Moment hierarchy for the mixed-field Ising antiferromagnet on the square-hexagon-dodecagon lattice with centred hexagons, J = (1, 1, 1, 1), g = 3.5, h = 0.8

Spins 1/2 with Pauli matrices X, Y, Z sit on the infinite square-hexagon-dodecagon lattice with centred hexagons. Its 2D cell has 14 sites (A1, A2, B1 to B12), and B8(0,1) is B8 shifted by (0,1) cells. Each cell's 30 bonds form four symmetry classes:
class 1, J₁ = 1: B1–B6, B2–B5, B3–B11, B4–B10, B7–B12, B8–B9 (making dimers)
class 2, J₂ = 1: B1–B8(0,1), B2–B3, B4–B7(−1,0), B5–B11, B6–B9(0,1), B10–B12(−1,0) (making dimers)
class 3, J₃ = 1: B1–B2, B3–B4, B5–B12, B6–B7, B8–B10, B9–B11 (making dimers)
class 4, J₄ = 1: A1–B1, A1–B2, A1–B5, A1–B6, A1–B7, A1–B12, A2–B3, A2–B4, A2–B8, A2–B9, A2–B10, A2–B11 (spokes, making six-arm stars)
H = Σ J ZᵢZⱼ − h Σ Xᵢ − g Σ Zᵢ counts each bond once, with g = 3.5 and h = 0.8. Bound the ground-state energy per site, e.

Bounds and proved ranges are rounded outwards (lower ends down, upper ends up). Gaps and percentages come from the printed numbers.

Let z₁, z₂, z₃, z₄ be the means of ⟨ZZ⟩ over each class, x(A), x(B) those of ⟨X⟩ over each letter's sites and m(A), m(B) those of ⟨Z⟩ over each letter's sites. Then e = (3/7)z₁ + (3/7)z₂ + (3/7)z₃ + (6/7)z₄ − (4/35)x(A) − (24/35)x(B) − 0.5 m(A) − 3m(B). A site's X term anticommutes with its half of its bonds plus its Z term, of norm 6.5 at an A site and 5.5 at a B site. Their squares add, so e ≥ −(1/7)√(0.8² + 6.5²) − (6/7)√(0.8² + 5.5²) ≥ −5.6995.

Any state bounds e from above. These repeat a unit along the given cell vectors, perhaps with commuting or disjoint gates on top, so that interval arithmetic can evaluate them on the infinite lattice.
optimized unit | repeated by | e ≤
14 unentangled spins | (1,0) (0,1) | −2.2521
14 spins with 30 commuting gates exp(−iθSᶻSᶻ), one a bond, in local axes | (1,0) (0,1) | −2.2623
two 14-site clusters | (1,0) (1,−2) | −2.2630
one 14-site cluster joined by two 4-site gates | (1,0) (0,1) | −2.2646

The matrix ⟨P†Q⟩ over any list of operators is positive semidefinite in every state. A ground state averaged over symmetries keeps its energy, so entries can be equated under translations and 12 point operations, and many vanish or coincide by spin symmetries and time reversal. Optimizing over the remaining entries, or moments, is a semidefinite program, whose dual certificate is verified in interval arithmetic. Lists are centred on A1 and B1, with 1 included, and reach is the sum of an operator's sites' distances from the centre, in bonds. For example, with A1, B1, B2, B5 as sites 0 to 3, the matrix's real part includes
P \ Q | Z₀ | Z₁ | Z₂ | Z₃ | iY₀
Z₀ | 1 | z₄ | z₄ | z₄ | x(A)
Z₁ | z₄ | 1 | z₃ | ⟨Z₁Z₃⟩ | 0
Z₂ | z₄ | z₃ | 1 | z₁ | 0
Z₃ | z₄ | ⟨Z₁Z₃⟩ | z₁ | 1 | 0
iY₀ | x(A) | 0 | 0 | 0 | 1

rung | operators added (how many at each centre) | moments | e ≥ | relative gap to −2.2646 | seconds
1 | X, Y, Z to reach 1 (21+15); H's own bond strings to reach 1 (6+4) | 67 | −2.2748 | 0.45% | <0.1
2 | X, Y, Z to reach 2 (39+36); H's own bond strings to reach 5 (33+32) | 413 | −2.2722 | 0.34% | 0.1
3 | other Pauli strings on bonds to reach 2 (96+48) | 1350 | −2.2651 | 0.022% | 1
4 | X, Y, Z to reach 3 (66+63); H's own bond strings to reach 6 (39+37); other Pauli strings on bonds to reach 4 (168+160) | 4207 | −2.2650 | 0.018% | 18

Starting from rung 3's −2.2651, each group of operators is either dropped or extended by one shell, and the extensions' gains were used to choose rung 4:
operators | e ≥ if dropped | next reach (how many) | moments | e ≥ if extended
X, Y, Z | −2.2674 | 3 (66+63) | 1884 | −2.2651
H's own bond strings | −2.2653 | 6 (39+37) | 1453 | −2.2651
other Pauli strings on bonds | −2.2722 | 3 (144+128) | 2808 | −2.2650

Rung 4 raises the −5.6995 found by hand to −2.2650, with a separate certificate that isn't printed. So −2.2650 ≤ e ≤ −2.2646. Diagonalizing 14 sites with periods (1,0) (0,1) gives an uncertified −2.2648. Minimizing and maximizing a mean under rung 3 and e ≤ −2.2646 bounds it too.
symmetry-averaged mean | rung 4, uncertified | best trial state | proved range
z₁ | 0.744 | 0.748 | 0.710 to 0.771
z₂ | 0.742 | 0.746 | 0.707 to 0.770
z₃ | 0.744 | 0.748 | not run
z₄ | −0.748 | −0.752 | not run
x(A) | 0.506 | 0.503 | not run
x(B) | 0.470 | 0.469 | not run
m(A) | −0.808 | −0.814 | not run
m(B) | 0.868 | 0.870 | 0.849 to 0.882
ZZ on A1–B3 (2 steps) | −0.697 | not run | −0.747 to −0.632
ZZ on A1–A2 (3 steps) | 0.645 | not run | 0.524 to 0.739
ZZ on A1–B4 (3 steps) | −0.700 | not run | −0.757 to −0.626
ZZ on A1–B8 (4 steps) | −0.699 | not run | not run
ZZ on A1–B2(1,0) (4 steps) | −0.702 | not run | not run

At other values of h, rung 3 and a state with commuting gates, its repeating unit and angles chosen afresh for each row, give these bounds, beside some of the rung's uncertified means:
h | e ≥ | e ≤ | relative gap | x(A) | x(B) | ZZ on A1–B3
0.2 | −2.0840 | −2.0839 | 0.0048% | 0.08 | 0.13 | −0.99
0.4 | −2.1209 | −2.1208 | 0.0047% | 0.19 | 0.25 | −0.95
0.6 | −2.1814 | −2.1806 | 0.037% | 0.33 | 0.37 | −0.86
1 | −2.3711 | −2.3646 | 0.27% | 0.67 | 0.56 | −0.48
1.2 | −2.4951 | −2.4853 | 0.39% | 0.79 | 0.63 | −0.29
1.6 | −2.7784 | −2.7663 | 0.44% | 0.90 | 0.73 | −0.07